Choosing moments to bound the energy of a ring of 12 sites in the Hubbard model

The 12 sites have one orbital each, and the 12 bonds are 1–2–…–12 and 1–12. The Hamiltonian is H = −t Σ hᵢⱼ + U Σ nᵢ↑nᵢ↓, where hᵢⱼ = Σσ (c†ᵢσ cⱼσ + h.c.) hops along a bond. Here t = 1 and U = 4, so energies are in units of t.

E₀ is the lowest energy of this finite lattice model with 10 electrons. Which of nine families of constraints raise a lower bound on it most cheaply?

Bounds are rounded outwards (lower ones down, upper ones up). Unless stated otherwise, gaps and percentages come from the printed numbers.

The one-electron levels are ±2, ±1.732 (twice), ±1 (twice) and 0 (twice), so 10 free electrons close a shell below a gap of 1.000, at a total of −14.93. With the interaction, the best determinant found, which breaks spin symmetry with |n↑ − n↓| up to 0.71, gives E₀ ≤ −7.275, and a Lanczos vector of spin 0 over 627,264 determinants gives E₀ ≤ −9.253. Their difference, 1.978, serves as the correlation energy.

A ground state makes the matrix ⟨A†B⟩ positive semidefinite for A, B in any list of operators, and has ⟨A†(Σnᵢ − 10)⟩ = 0, so the least ⟨H⟩ under these conditions is a lower bound. The first list has 1, cᵢσ, nᵢ, nᵢ↑nᵢ↓, cᵢ↑cᵢ↓, the spins Sᵢ and their adjoints. Averaging over spin rotations and the 24 permutations of the sites that preserve H leaves 38 unknown moments, and the bound is −14.929, which up to rounding is no better than dropping the interaction. No state has the optimal moments found. They make site 1 empty, single and double with probabilities p₀ = 0.167, p₁ = 0.833 and p₂ = 0.000, for which Cauchy–Schwarz limits √(⟨h₁₂⟩² + ⟨h₁,₁₂⟩²) to √(8p₁)(√p₀ + √p₂) = 1.05, yet they have √(1.244² + 1.244²) = 1.76.

At site 1 the equations of motion are
  [c₁↑, H] = −c₂↑ − c₁₂↑ + 4n₁↓c₁↑,
  [n₁↓c₁↑, H] = 4n₁↓c₁↑ − (n₁↓c₂↑ − S⁻₁c₂↓ + c†₂↓c₁↑c₁↓) − (n₁↓c₁₂↑ − S⁻₁c₁₂↓ + c†₁₂↓c₁↑c₁↓).
They suggest some of these nine candidates, each taken together with adjoints, spin-rotated images and i ↔ j:
- Hubbard operators: nᵢ↓cᵢ↑ on the 12 sites
- bond hops: c†ᵢσ cⱼσ′ on the 12 bonds
- spin-dressed electrons: Sᶻᵢcⱼ↑ + S⁻ᵢcⱼ↓ on the 12 bonds
- charge-dressed electrons: nᵢcⱼ↑ on the 12 bonds
- spin-3/2 operators: S⁺ᵢcⱼ↓ on the 12 bonds
- assisted hops: Σσ (nᵢ,−σ − ½)c†ᵢσ cⱼσ on the 12 bonds
- distant spin dressings: Sᶻᵢcₖ↑ + S⁻ᵢcₖ↓ on the 12 pairs i, k two bonds apart
- distant charge dressings: nᵢcₖ↑ on the 12 pairs i, k two bonds apart
- three-site operators: the spin-½ parts of c†cc, one factor per site, on the 12 connected triples

Each round tries every candidate left. The table gives the share of the remaining gap that it closes, and in brackets the moments that it adds. Of those that close at least 2% and a third of the round's largest share, the best per added moment is kept. A row ends when its family is kept. We stop after six rounds. Figures for sets whose bounds aren't printed use unrounded values.

candidate | round 1 | round 2 | round 3 | round 4 | round 5 | round 6
Hubbard operators | 77% (12)
bond hops | 73% (39) | 6% (38) | 0% (36) | 0.3% (34) | 0.4% (32) | <0.1% (31)
spin-dressed electrons | 0% (29) | 55% (37)
charge-dressed electrons | 28% (29) | 20% (37) | 12% (55) | 16% (72)
spin-3/2 operators | 0% (21) | 0% (19) | 0% (14) | 0% (12) | 0% (12) | 0% (12)
assisted hops | 36% (58) | 7% (55) | <0.1% (55) | 0% (55) | 0.1% (51) | 0% (49)
distant spin dressings | 0% (29) | 33% (37) | 22% (56)
distant charge dressings | 0% (29) | 11% (37) | 5% (58) | 4% (74) | 21% (83)
three-site operators | 0% (144) | 8% (173) | 20% (230) | 24% (283) | 40% (325) | 38% (368)

round | added | moments | largest block | seconds for the kept set | E₀ ≥ | gap/correlation energy
1 | Hubbard operators | 50 | 6 | 0.05 | −10.563 | 66%
2 | spin-dressed electrons | 87 | 12 | 0.07 | −9.839 | 30%
3 | distant spin dressings | 143 | 18 | 0.1 | −9.708 | 23%
4 | charge-dressed electrons | 215 | 24 | 0.2 | −9.633 | 19%
5 | distant charge dressings | 298 | 30 | 0.6 | −9.554 | 15%
6 | three-site operators | 666 | 48 | 2.2 | −9.440 | 9.5%

The spin-dressed electrons work together with the Hubbard operators: they raise the bound by under 0.001 in round 1, but by 0.724 in round 2. Once the Hubbard operators are in, the gain from bond hops falls from 4.128 to 0.084. Leaving one family out of the final set multiplies its gap by 4.2 (Hubbard operators), 2.5 (spin-dressed electrons), 1.30 (distant spin dressings), 1.42 (charge-dressed electrons), 1.23 (distant charge dressings) and 1.61 (three-site operators).

Here are some uncertified moments of the optima found, beside the symmetry-averaged trial state's. Spin correlations are left out where the energy needn't fix them yet.

moment | round 1 | round 2 | round 6 | trial state
⟨n₁↑n₁↓⟩ | 0.045 | 0.060 | 0.066 | 0.072
⟨h₁₂⟩ | 1.059 | 1.060 | 1.051 | 1.058
⟨S₁·S₂⟩ | – | −0.259 | −0.241 | −0.240

The mean occupations per one-electron orbital, each rounded on its own, are:

level | round 1 | round 2 | round 6 | trial state
−2.000 | 1.858 | 1.885 | 1.848 | 1.854
−1.732 | 1.811 | 1.854 | 1.839 | 1.838
−1.000 | 1.518 | 1.635 | 1.719 | 1.768
0.000 | 0.583 | 0.310 | 0.239 | 0.160
1.000 | 0.159 | 0.119 | 0.077 | 0.122
1.732 | 0.000 | 0.094 | 0.127 | 0.126
2.000 | 0.000 | 0.092 | 0.150 | 0.118

With the multipliers checked in interval arithmetic, the families kept give −9.440 ≤ E₀ ≤ −9.253. For other values of U, here is the bracket with the first list and Hubbard operators, and the share of it that one more family closes.

U | −8 | −2 | 1 | 2 | 8 | 16
E₀ ≤ | −43.796 | −19.895 | −13.027 | −11.471 | −7.039 | −5.540
E₀ ≥ | −44.789 | −20.429 | −13.192 | −12.009 | −9.171 | −8.152
bond hops | 0% | 0% | 0% | 3% | 2% | 0%
spin-dressed electrons | 18% | 24% | 49% | 53% | 56% | 57%
charge-dressed electrons | 30% | 26% | 21% | 19% | 29% | 42%
spin-3/2 operators | 0% | 0% | 0% | 0% | 0% | 0%
assisted hops | 0% | 0% | 0% | 0% | 32% | 61%
distant spin dressings | 4% | 23% | 40% | 38% | 29% | 27%
distant charge dressings | 9% | 19% | 20% | 16% | 7% | 4%
three-site operators | 10% | 13% | 13% | 11% | 5% | 3%